Weighted clusters for the transverse-field Ising antiferromagnet on an eight-coordinated tetragonal net, J = (1, 1, 0.5), h = 1.2

Spins 1/2 with Pauli matrices X, Y, Z sit on an infinite eight-coordinated tetragonal net. Its 3D cell has four sites (A1 to A4), and A1(0,0,1) is A1 shifted by (0,0,1) cells. Each cell's 16 bonds form three symmetry classes:
class 1, J₁ = 1: A1–A2, A1–A4, A2–A3, A3–A4 (making squares)
class 2, J₂ = 1: A1–A1(0,0,1), A2–A2(0,0,1), A3–A3(0,0,1), A4–A4(0,0,1) (making chains)
class 3, J₃ = 0.5: A1–A2(1,0,−1), A1–A2(0,−1,−1), A1–A4(0,1,0), A1–A4(1,0,−1), A2–A3(1,0,0), A2–A3(0,1,1), A3–A4(−1,0,0), A3–A4(0,1,0) (making sheets)
H = Σ J ZᵢZⱼ − h Σ Xᵢ counts each bond once, with h = 1.2. Bound the ground-state energy per site, e.

Bounds are rounded outwards (lower ones down, upper ones up). Unless stated otherwise, gaps and percentages come from the printed numbers.

Let z₁, z₂, z₃ be the means of ⟨ZZ⟩ over each class and x that of ⟨X⟩ over the sites. Then e = z₁ + z₂ + z₃ − 1.2 x. A site's X term anticommutes with its half of its bonds, of norm 3. Their squares add, so e ≥ −√(1.2² + 3²) ≥ −3.2311.

Any state bounds e from above. These repeat a unit along the given cell vectors, perhaps with commuting or disjoint gates on top, so that interval arithmetic can evaluate them on the infinite lattice.
optimized unit | repeated by | e ≤
16 unentangled spins | (1,1,0) (1,−1,−1) (0,0,2) | −2.2290
16 spins with 64 commuting gates exp(−iθSᶻSᶻ), one a bond, in local axes | (1,1,0) (1,−1,−1) (0,0,2) | −2.2402
one 16-site cluster | (1,1,0) (1,−1,−1) (0,0,2) | −2.2366
one 16-site cluster joined by four 4-site gates | (1,1,0) (1,−1,−1) (0,0,2) | −2.2419

For Anderson's cluster bound, spread one cell's total couplings, 4 for z₁, 4 for z₂, 4 for z₃ and −4.8 for x, over the matching terms in a cluster, to make an operator W. Averaged over its symmetry copies, ⟨W⟩ = 4e in the ground state, so e ≥ λ/4 for its lowest eigenvalue λ. The weights can be tuned, and other terms added with weights that cancel over equivalent places, since neither changes that average. These are five of 38 clusters tried with tuned weights, each the best trade-off of bound and simplicity in its size range, except III, picked as a weaker contrast:
I, a class-1 bond with four of its 14 neighbours: A1, A2, A3(1,0,0), A4(0,1,0), A1(0,0,1), A2(0,0,−1)
II, a class-2 bond with five of its 14 neighbours and one further site: A1, A1(0,0,1), A2, A4, A3(1,0,0), A2(1,0,0), A4(1,0,0), A1(0,0,−1)
III, a class-3 square with four of its 22 neighbours: A1, A4(0,1,0), A3, A2(0,−1,−1), A2, A4, A1(0,0,−1), A3(0,0,−1)
IV, A1 with six of its eight neighbours and four further sites: A1, A2, A4, A3(1,0,0), A2(1,0,−1), A4(1,0,−1), A3(1,0,−1), A1(0,0,−1), A1(0,0,1), A2(0,0,−1), A4(0,0,−1)
V, A1 with six of its eight neighbours and six further sites: A1, A2, A4, A3(1,0,0), A2(1,0,−1), A4(1,0,−1), A3(1,0,−1), A1(0,0,−1), A1(0,0,1), A2(0,0,−1), A4(0,0,−1), A2(1,0,0), A4(1,0,0)

The table has certified lower bounds on e, with the number of free weights in brackets. The gap is from a row's best bound to the best trial state's energy, relative to that energy's magnitude, 2.2419.
cluster | sites | bonds by class | equal weights | tuned weights | added pair terms | added three-site terms | gap | seconds
I | 6 | 1+2+2 | −3.1762 | −3.1213 (2) | −2.3959 (5) | none free | 6.9% | 0.2
II | 8 | 4+2+4 | −2.4896 | −2.3728 (8) | −2.3518 (20) | −2.3501 (37) | 4.8% | 0.7
III | 8 | 4+2+4 | −3.1482 | −3.1207 (3) | −3.1205 (9) | −3.1205 (19) | 39% | 0.4
IV | 11 | 6+5+6 | −2.6705 | −2.3410 (14) | −2.3182 (64) | not run | 3.4% | 8
V | 13 | 8+7+8 | −2.4835 | −2.3232 (18) | not run | not run | 3.6% | 16
On IV, tuned weights close 77% of the gap from −2.6705 and added pair terms 5.3%.

Number the sites of IV from 1 to 11. Each row's terms share its weight evenly.
for | terms | equal weight | mean in a ground state of that W | tuned weight
z₁ | 1–2, 1–3 | 4/3 | −0.959 | 1.08
z₁ | 5–7, 6–7 | 4/3 | 0.000 | 1.96
z₁ | 8–10, 8–11 | 4/3 | −0.957 | 0.96
z₂ | 1–8 | 0.8 | −0.960 | 1.66
z₂ | 1–9 | 0.8 | −0.859 | 0.43
z₂ | 2–10, 3–11 | 1.6 | −0.957 | 0.81
z₂ | 4–7 | 0.8 | −0.940 | 1.1
z₃ | 1–5, 1–6 | 4/3 | −0.033 | 1.96
z₃ | 2–4, 3–4 | 4/3 | −0.956 | 0.59
z₃ | 7–10, 7–11 | 4/3 | −0.939 | 1.45
x | 1 | −24/55 | 0.179 | −1.36
x | 2, 3 | −48/55 | 0.207 | −0.48
x | 4 | −24/55 | 0.210 | −0.37
x | 5, 6 | −48/55 | 0.995 | −0.31
x | 7 | −24/55 | 0.256 | −0.96
x | 8 | −24/55 | 0.207 | −0.66
x | 9 | −24/55 | 0.491 | −0.07
x | 10, 11 | −48/55 | 0.209 | −0.59
Equal weights let x be 0.179 on site 1 but 0.995 on the equivalent site 5. Tuning gives these two terms the weights −1.4 and −0.16, and both means become 0.472 in a mixture of the tuned W's lowest states. With these rounded weights, interval Cholesky factorization proves W ≥ −9.3640, so e ≥ −2.3410.

That optimum still tells apart operators that the lattice makes equivalent. Added terms equalize the sets (a), (b) and (c) in turn, each the best of up to four tried, using eight of the 50 further free weights.
set | added terms | mean just before its turn | weight
(a) | Z₁Z₄ | 0.087 | 0.3
(a) | Z₁Z₇ | 0.064 | −0.06
(a) | Z₄Z₉ | −0.103 | −0.25
(a) | Z₇Z₈ | 0.083 | 0.01
(b) | X₂X₃ | 0.327 | −0.07
(b) | X₅X₆ | 0.477 | 0.15
(b) | X₁₀X₁₁ | 0.324 | −0.08
(c) | Y₁Y₈ | 0.161 | −0.1
(c) | Y₁Y₉ | 0.142 | −0.22
(c) | Y₂Y₁₀, Y₃Y₁₁ | 0.214 | 0.14
(c) | Y₄Y₇ | 0.213 | 0.18
The 18 earlier weights are now 1.89, 1.56, 0.55, 1.06, 0.64, 1.17, 1.13, 1.7, 1.17, 1.13, −1.39, −0.72, −0.49, −0.42, −0.77, −0.33, −0.14, −0.54. With this rounding, W ≥ −9.3144, so e ≥ −2.3286, a gain of 0.0124. With unrounded weights, the three steps bring 55%, 24% and 21% of the gain. The table's −2.3182 comes from a separate certificate, with all 64 free weights tuned to seven decimals.

The best lower bound is the table's entry for IV with added pair terms, whose certificate isn't printed. So −2.3182 ≤ e ≤ −2.2419, which is 0.0129 to 0.0892 below the unentangled state's −2.2290.
uncertified mean | optimum of cluster IV | best trial state | difference × coefficient in e
z₁ | −0.4849 | −0.1764 | 0.3085
z₂ | −0.7481 | −0.8185 | −0.0704
z₃ | −0.5306 | −0.7726 | −0.2420
x | 0.4622 | 0.3953 | 0.0803
The last column adds up to 0.0764, which differs from cluster IV's gap of 0.0763 owing to rounding.

Retuning cluster IV, without added terms, at other values of h gives these bounds, beside its uncertified means:
h | e ≥ | z₁ | z₂ | z₃ | x
0.45 | −2.0577 | −0.50 | −0.92 | −0.52 | 0.25
0.7 | −2.1340 | −0.51 | −0.86 | −0.53 | 0.35
0.95 | −2.2299 | −0.51 | −0.80 | −0.52 | 0.42
1.45 | −2.4653 | −0.49 | −0.71 | −0.50 | 0.52
1.7 | −2.6019 | −0.48 | −0.67 | −0.48 | 0.57
2.2 | −2.9096 | −0.44 | −0.58 | −0.44 | 0.66
Used as a trial state at another h, the original ground state has energy e + (−x)(h − 1.2), which can't be below that row's bound. Since e ≤ −2.2419, h = 2.2 gives x ≤ (−2.9096 + 2.2419)/(−1) ≤ 0.668 and h = 0.45 gives x ≥ (−2.0577 + 2.2419)/0.75 ≥ 0.245.